Quantum Max Cut on a 4-regular graph with 10 vertices and 20 edges

On 10 qubits, hᵢⱼ = (1 − SWAPᵢⱼ)/2 projects on a singlet. Bound the top eigenvalue λ of Σ hᵢⱼ over the 20 edges 1–2, 1–3, 1–6, 1–7, 2–3, 2–4, 2–7, 3–4, 3–9, 4–5, 4–10, 5–6, 5–8, 5–9, 6–7, 6–10, 7–8, 8–9, 8–10, 9–10.

Bounds are rounded outwards (lower ones down, upper ones up). Percentages come from the printed bounds, and the share of λ that the matching achieves is rounded down.

Any state's score bounds λ from below. A maximum cut, {1,3,5,7,10} | {2,4,6,8,9}, misses 1–3, 1–7, 2–4, 8–9, and scores 16/2 as a product state. Singlets on the matching 1–7, 2–4, 3–9, 5–8, 6–10 leave 1/4 on the other edges, and score 5 + 15/4 = 8.75.

From above, a star of d edges has Σh ≤ (d+1)/2, so the positive parts of 2⟨h⟩ − 1 form a fractional matching. Its dual, yᵢ + yⱼ ≥ 1 with y = 1/2 on every vertex, gives λ ≤ (20 + 5)/2 = 12.5.

Squares of Hermitian operators are nonnegative, and expand by h² = h and {hᵢⱼ, hᵢₖ} = (hᵢⱼ + hᵢₖ − hⱼₖ)/2. Images are under the 4 symmetries generated by (1 2)(3 7)(4 6)(8 9) and (5 10).
  (7 − 4h₁,₂ − 3(h₁,₃ + h₁,₆ + h₁,₇))² = 49 − 22h₁,₂ − 18(h₁,₃ + h₁,₆ + h₁,₇) − 6(h₂,₃ + h₂,₆ + h₂,₇) − 4.5(h₃,₆ + h₃,₇ + h₆,₇), weight 5, 2 images
  (10 − 5(h₁,₃ + h₃,₉) − 4(h₂,₃ + h₃,₄))² = 100 − 42.5(h₁,₃ + h₃,₉) − 36(h₂,₃ + h₃,₄) − 10(h₁,₂ + h₁,₄ + h₂,₉ + h₄,₉) − 12.5h₁,₉ − 8h₂,₄, weight 4, 2 images
  (5 − 2(h₄,₅ + h₅,₆ + h₅,₈ + h₅,₉))² = 25 − 10(h₄,₅ + h₅,₆ + h₅,₈ + h₅,₉) − 2(h₄,₆ + h₄,₈ + h₄,₉ + h₆,₈ + h₆,₉ + h₈,₉), weight 15, 2 images
  (2 − (h₁,₆ + h₅,₆ + h₆,₁₀))² = 4 − 2(h₁,₆ + h₅,₆ + h₆,₁₀) − 0.5(h₁,₅ + h₁,₁₀ + h₅,₁₀), weight 11, 2 images
  (8 − 4h₁,₆ − 3(h₅,₆ + h₆,₇ + h₆,₁₀))² = 64 − 30h₁,₆ − 24(h₅,₆ + h₆,₇ + h₆,₁₀) − 6(h₁,₅ + h₁,₇ + h₁,₁₀) − 4.5(h₅,₇ + h₅,₁₀ + h₇,₁₀), weight 5, 2 images
  (7 − 3(h₃,₉ + h₅,₉ + h₈,₉ + h₉,₁₀))² = 49 − 19.5(h₃,₉ + h₅,₉ + h₈,₉ + h₉,₁₀) − 4.5(h₃,₅ + h₃,₈ + h₃,₁₀ + h₅,₈ + h₅,₁₀ + h₈,₁₀), weight 6, 2 images
The weighted sum is ≥ 0, with constant 2×5×49 + 2×4×100 + 2×15×25 + 2×11×4 + 2×5×64 + 2×6×49 = 3356. Dropping non-edges, each coefficient of −h should reach 294:
  1–2: 2×5×22 + 2×4×10 = 300
  1–3, 2–7: 5×18 + 5×6 + 4×42.5 = 290, short by 4 each
  1–6, 2–4: 5×18 + 4×8 + 11×2 + 5×30 = 294
  1–7, 2–3: 5×18 + 2×5×6 + 4×36 = 294
  3–4, 6–7: 5×4.5 + 4×36 + 5×24 = 286.5, short by 7.5 each
  3–9, 7–8: 4×42.5 + 6×19.5 = 287, short by 7 each
  4–5, 4–10, 5–6, 6–10: 15×10 + 11×2 + 5×24 = 292, short by 2 each
  5–8, 5–9, 8–10, 9–10: 15×10 + 6×4.5 + 6×19.5 = 294
  8–9: 2×15×2 + 2×6×19.5 = 294
Since h ≤ 1, λ ≤ (3356 + 45)/294 < 11.5681.

Diagonalization certifies 10.55052 ≤ λ ≤ 10.55053. Measured from the lower end, the stars are 18% off and these squares 9.6%. At level k of a hierarchy, a semidefinite program finds the best sum of squares of degree-k polynomials in Paulis or swaps:
  Pauli level 1 (21 moments): λ ≤ 14.6536, 39% off
  swap level 1 (251 moments): λ ≤ 10.7072, 1.5% off
  Pauli level 2 (251 moments, 0.2 s): λ ≤ 10.5912, 0.39% off
  swap level 1 plus products of two edges (1087 moments, 3 s): λ ≤ 10.55053, <0.001% off

Uncertified ⟨h⟩ at swap level 1 (in brackets, the top eigenstate), for one edge of each symmetry class: 0.70 (0.91) on 1–2, 0.49 (0.40) on 1–3, 0.48 (0.40) on 1–6, 0.27 (0.17) on 1–7, 0.59 (0.69) on 3–4, 0.72 (0.75) on 3–9, 0.60 (0.58) on 4–5, 0.57 (0.59) on 5–8, 0.23 (0.11) on 8–9.

Total spin 5 scores 0. For each lower total spin S, the top eigenvalue, and its bound from swap level 1 with ⟨hS²⟩ = S(S+1)⟨h⟩ imposed:
  S = 4, irrep [9,1], dimension 10 − 1 = 9: x/2 ≈ 3.480, where x⁴ − 18x³ + 114x² − 296x + 260 = 0; bound 3.524
  S = 3, irrep [8,2], dimension 45 − 10 = 35: 6.324; bound 6.537
  S = 2, irrep [7,3], dimension 120 − 45 = 75: 8.533; bound 8.730
  S = 1, irrep [6,4], dimension 210 − 120 = 90: 9.961; bound 10.145
  S = 0, irrep [5,5], dimension 252 − 210 = 42: 10.551; bound 10.694
Only S = 0 has a bound reaching λ.

By the printed squares alone, the matching achieves 8.75/11.5681 ≥ 75.6% of λ.